Lehmann's bounds on two ¹A′ levels of LiHeH⁴⁺ (equilateral triangle, R = 2 bohr)

Two electrons move in the continuum around fixed nuclei: Li, He and H form an equilateral triangle of side R, where R = 2. In atomic units Ĥ = h₁ + h₂ + 1/r₁₂, with h = −∇²/2 − 3/r_Li − 2/r_He − 1/r_H. Energies omit the nuclear repulsion, 2/2 + 3/2 + 6/2 = 5.5. The point group is Cs, with Li at (0.88, 0, 0), He at (−1.01, 0.65, 0) and H at (−0.63, −1.31, 0). In the sector ¹A′ (totally symmetric), the levels are E₀ ≤ E₁ ≤ …, with each multiplet counted once. Enclose the lowest few together.

Energy bounds are rounded outwards (lower ones and ρ down, upper ones up), and certified gaps are rounded up. The height above E₀ and its percentage come from the printed bounds.

The states of h below −0.94 are counted by the eigenvalues above 1 of its Birman–Schwinger kernel. Expanding that in 1950 Sturmians, with a bound on the rest, shows that eigenvalue number 28 is at most 0.968, so there are only 27: 18×a′ + 9×a″. Gaussian orbitals |i⟩ approximate those, and 6×a′ + 2×a″ more allow for correlation. Bounds on their residuals prove h ≥ Σ eᵢ|i⟩⟨i| − 0.94(1 − P), where P projects on all 35. These are the main ones used below, with their radius about the centre of charge, their mean inverse distance from each kind of centre (which shows where they sit) and their e:

orbital | √⟨r²⟩ | ⟨1/r_Li⟩ | ⟨1/r_He⟩ | ⟨1/r_H⟩ | e
1a′ | 1.02 | 2.98 | 0.51 | 0.51 | −6.020
2a′ | 1.32 | 0.61 | 1.93 | 0.55 | −4.055
3a′ | 1.53 | 0.69 | 0.66 | 1.12 | −2.930
4a′ | 1.6 | 0.86 | 0.83 | 0.45 | −2.378
5a′ | 2.2 | 0.80 | 0.41 | 0.41 | −2.202
6a′ | 2.0 | 0.67 | 0.53 | 0.71 | −2.028

Without repulsion a configuration has its bare energy, the sum of its e. A state with an electron outside P is only known to lie above −6.020 − 0.94 = −6.960, a ceiling on every bound from these orbitals. Bazley's projection restores part of the repulsion: by Cauchy–Schwarz, 1/r₁₂ is at least the operator that is (Q r₁₂ Q)⁻¹ on a set Q of configurations and 0 elsewhere, so that replacement lowers every level.

Alone in Q, a configuration is lifted by 1/⟨r₁₂⟩, which is less than its true ⟨1/r₁₂⟩, while the others stay at their bare energies. The lowest few are:

sector | configuration | bare | ⟨r₁₂⟩ | bare + 1/⟨r₁₂⟩ | ⟨1/r₁₂⟩
¹A′ | (1a′)² | −6.020 − 6.020 = −12.040 | 0.7400 | −10.69 | 1.86
¹A′ | 1a′ 2a′ | −6.020 − 4.055 = −10.075 | 1.936 | −9.56 | 0.618
¹A′ | 1a′ 3a′ | −6.020 − 2.930 = −8.950 | 1.801 | −8.39 | 0.703
¹A′ | 1a′ 4a′ | −6.020 − 2.378 = −8.398 | 1.623 | −7.78 | 0.872
¹A′ | 1a′ 5a′ | −6.020 − 2.202 = −8.222 | 1.770 | −7.66 | 0.785
¹A′ | (2a′)² | −4.055 − 4.055 = −8.110 | 1.135 | −7.23 | 1.21
¹A′ | 1a′ 6a′ | −6.020 − 2.028 = −8.048 | 2.134 | −7.58 | 0.667

That projection supplies a ρ ≤ Eₙ. Take the lowest n Ritz functions ψ of K correlated Gaussians, with upper bounds λ and residuals r = (Ĥ − λ)ψ. If their matrix of (Ĥ − x)(Ĥ − ρ) has k negative eigenvalues, then at least k levels lie between x and ρ, so Eₙ₋ₖ > x. That is Lehmann's bound. Even with half its kinetic energy, h is certified to stay above −11.9. So with T the electrons' kinetic energy and any s > 0, Ĥ + c ≥ (T + s)/2 for c = 23.8 + s/2. Dividing the product by Ĥ + c gives a weighted bound, in which (ρ + c)μ takes the place of ‖r‖² when x is near λ, for a certified μ ≥ 2⟨r|(T + s)⁻¹|r⟩. For comparison, "one by one" estimates the gap from applying that to single functions from the top down, each taking as its ρ the better of the result for the level above and Bazley's bound on it.

¹A′ has 24·25/2 (a′⊗a′) + 11·12/2 (a″⊗a″) = 366 configurations. With Q made from the lowest orbitals:

orbitals | size of Q | E₀ ≥ | E₁ ≥ | E₂ ≥
1 | 1 | −10.689 | −10.075 | −8.950
2 | 3 | −10.678 | −9.538 | −8.950
3 | 6 | −10.671 | −9.537 | −8.398
4 | 7 | −10.670 | −9.536 | −8.398
6 | 16 | −10.640 | −9.518 | −8.382
9 | 31 | −10.628 | −9.510 | −8.370
13 | 55 | −10.626 | −9.509 | −8.358
27 | 216 | −10.612 | −9.504 | −8.354
31 | 286 | −10.597 | −9.498 | −8.346
35 | 366 | −10.493 | −9.487 | −8.334

Take n = 2, ρ = −8.334, s = 5 and c = 26.3. In brackets is each Ritz value's gap to its weighted lower bound, with both rounded outwards:

K | λ₀ | λ₁ | seconds
8 | −10.275 (1.423) | −9.367 (2.064) | 0.4
16 | −10.338 (0.237) | −9.432 (0.531) | 0.8
32 | −10.349 (0.048) | −9.446 (0.123) | 1.8
64 | −10.3520 (0.0073) | −9.450 (0.018) | 4.7
128 | −10.35238 (0.00080) | −9.4504 (0.0024) | 15
256 | −10.352421 (0.000083) | −9.45053 (0.00023) | 49

At K = 256, the certified gaps compare with the estimates from the matrix's diagonal alone:

level | ‖r‖²/(ρ − λ) | unweighted gap | μ(ρ + c)/(ρ − λ) | weighted gap | one by one
E₀ | 0.427/2.018421 ≈ 0.21 | 0.22 | 9.26×10⁻⁶·17.966/2.018421 ≈ 8.2×10⁻⁵ | 0.000083 | 0.00017
E₁ | 0.512/1.11653 ≈ 0.46 | 0.46 | 1.41×10⁻⁵·17.966/1.11653 ≈ 0.00023 | 0.00023 | 0.00023

level | leading configurations (uncertified) | best enclosure | height above E₀
E₀ | (1a′)² 93% | [−10.352504, −10.352421] | —
E₁ | 1a′ 2a′ 94% | [−9.45076, −9.45053] | [0.901661, 0.901974] (±0.017%)